A strict-correlation bound on the ground state of three electrons hopping on 5 sites of a Lieb lattice

A finite lattice model has three spin-polarized electrons, at most one per site. The sites are A (0,0), B (1,0), C (0,1), D (0,2), E (0,3):

  A B
  C
  D
  E

The Coulomb pair energy 100/r is rounded to w = 100, 71, 50, 45, 33, 32 at squared distances r² = 1, 2, 4, 5, 9, 10. An attraction −w to each of B, C and D (−140 on the site itself) gives the rounded site energies v = A −250, B −256, C −311, D −285, E −182. With n_i counting the particles on site i, the Hamiltonian is Ĥ = T + Σ v_i n_i + W, where W is the total repulsion and T hops with amplitude −t = −5 along the bonds AB, AC, CD, DE. E₀ is its lowest eigenvalue.

Bounds are rounded outwards (lower ones down, upper ones up). Gaps come from the printed numbers.

The pair energies are
    B   C   D   E
A 100 100  50  33
B      71  45  32
C         100  50
D             100

Upper bounds. Without hopping, the best configuration (list of occupied sites) is BCD, with repulsion 71 + 45 + 100 = 216 and site energy −852, so E₀ ≤ −636. A trial vector from diagonalizing 10 states gives E₀ ≤ −637.8325, with ⟨n⟩ = A 0.03, B 0.99, C 0.99, D 0.99, E 0.01 (rounding makes them total 3.01). Gaps are relative to the 1.8325 that hopping gains.

Lower bounds. For any potential u, Ĥ = (T + Σ (v_i + u_i) n_i) + (W − Σ u_i n_i). The first part describes free fermions, and is at least the sum of its lowest filled levels, which are rounded down here. The second is classical, and is at least its minimum over the 10 configurations.
1. Take u = 0. The filled levels sum to −312.3254 − 284.3324 − 258.7165 = −855.3743. The classical minimum is 153, at BCE. So E₀ ≥ −702.3743 (gap 3522%).
2. Take u = −v, which leaves bare hopping. The filled levels sum to −8.6603 − 5.0000 + 0.0000 = −13.6603. The classical minimum is 216 − 852 = −636, at BCD. So E₀ ≥ −649.6603 (gap 645%).
3. Take the mean field of the trial occupations, Σ_{j≠i} w_ij ⟨n_j⟩, rounded and shifted: u = (130, 0, 55, 28, 63). The filled levels sum to −261.7033 − 256.1850 − 251.6600 = −769.5483. The classical minimum is 183 − 248 = −65, at ACE. So E₀ ≥ −834.5483 (gap 10735%).
4. Maximize over u, which is Kohn–Sham theory with the strictly correlated functional, and round: u = (67, 36, 88, 64, 0). The filled levels sum to −227.6801 − 220.6827 − 217.5458 = −665.9086. The classical minimum is 195 − 167 = 28, at ABD (tied with ACE and BCD). So E₀ ≥ −637.9086 (gap 4.2%).

Before u is rounded, mixtures of the free ground states and of the classical minima share one density, A 0.03, B 0.98, C 0.99, D 0.98, E 0.02 (uncertified). The determinant of the filled levels is itself a trial state, with energy at most −637.8. The gap of 0.0761 has two sources: the trial vector lies 0.0111 above step 4's sum of levels and 0.0650 above its classical minimum. Four of the vector's likeliest configurations are
configuration | repulsion W | Σu | W − Σu above its minimum | probability
BCD | 71 + 45 + 100 = 216 | 188 | 0 | 0.9567
BCE | 71 + 32 + 50 = 153 | 124 | 1 | 0.0146
ABD | 100 + 50 + 45 = 195 | 167 | 0 | 0.0141
ACD | 100 + 50 + 100 = 250 | 219 | 3 | 0.0141

Changing the hopping, with u optimized anew and each gap relative to that hopping's gain:
t | E₀ ≥, with u = 0 | E₀ ≥, best u | E₀ ≤ | gap
2 | −699.8 | −636.3097 | −636.2988 | 3.6%
5 | −702.4 | −637.9086 | −637.8325 | 4.2%
20 | −723.4 | −660.94 | −659.46 | 6.3%
50 | −782.7 | −732.77 | −728.88 | 4.2%
200 | −1168.7 | −1135.42 | −1129.64 | 1.2%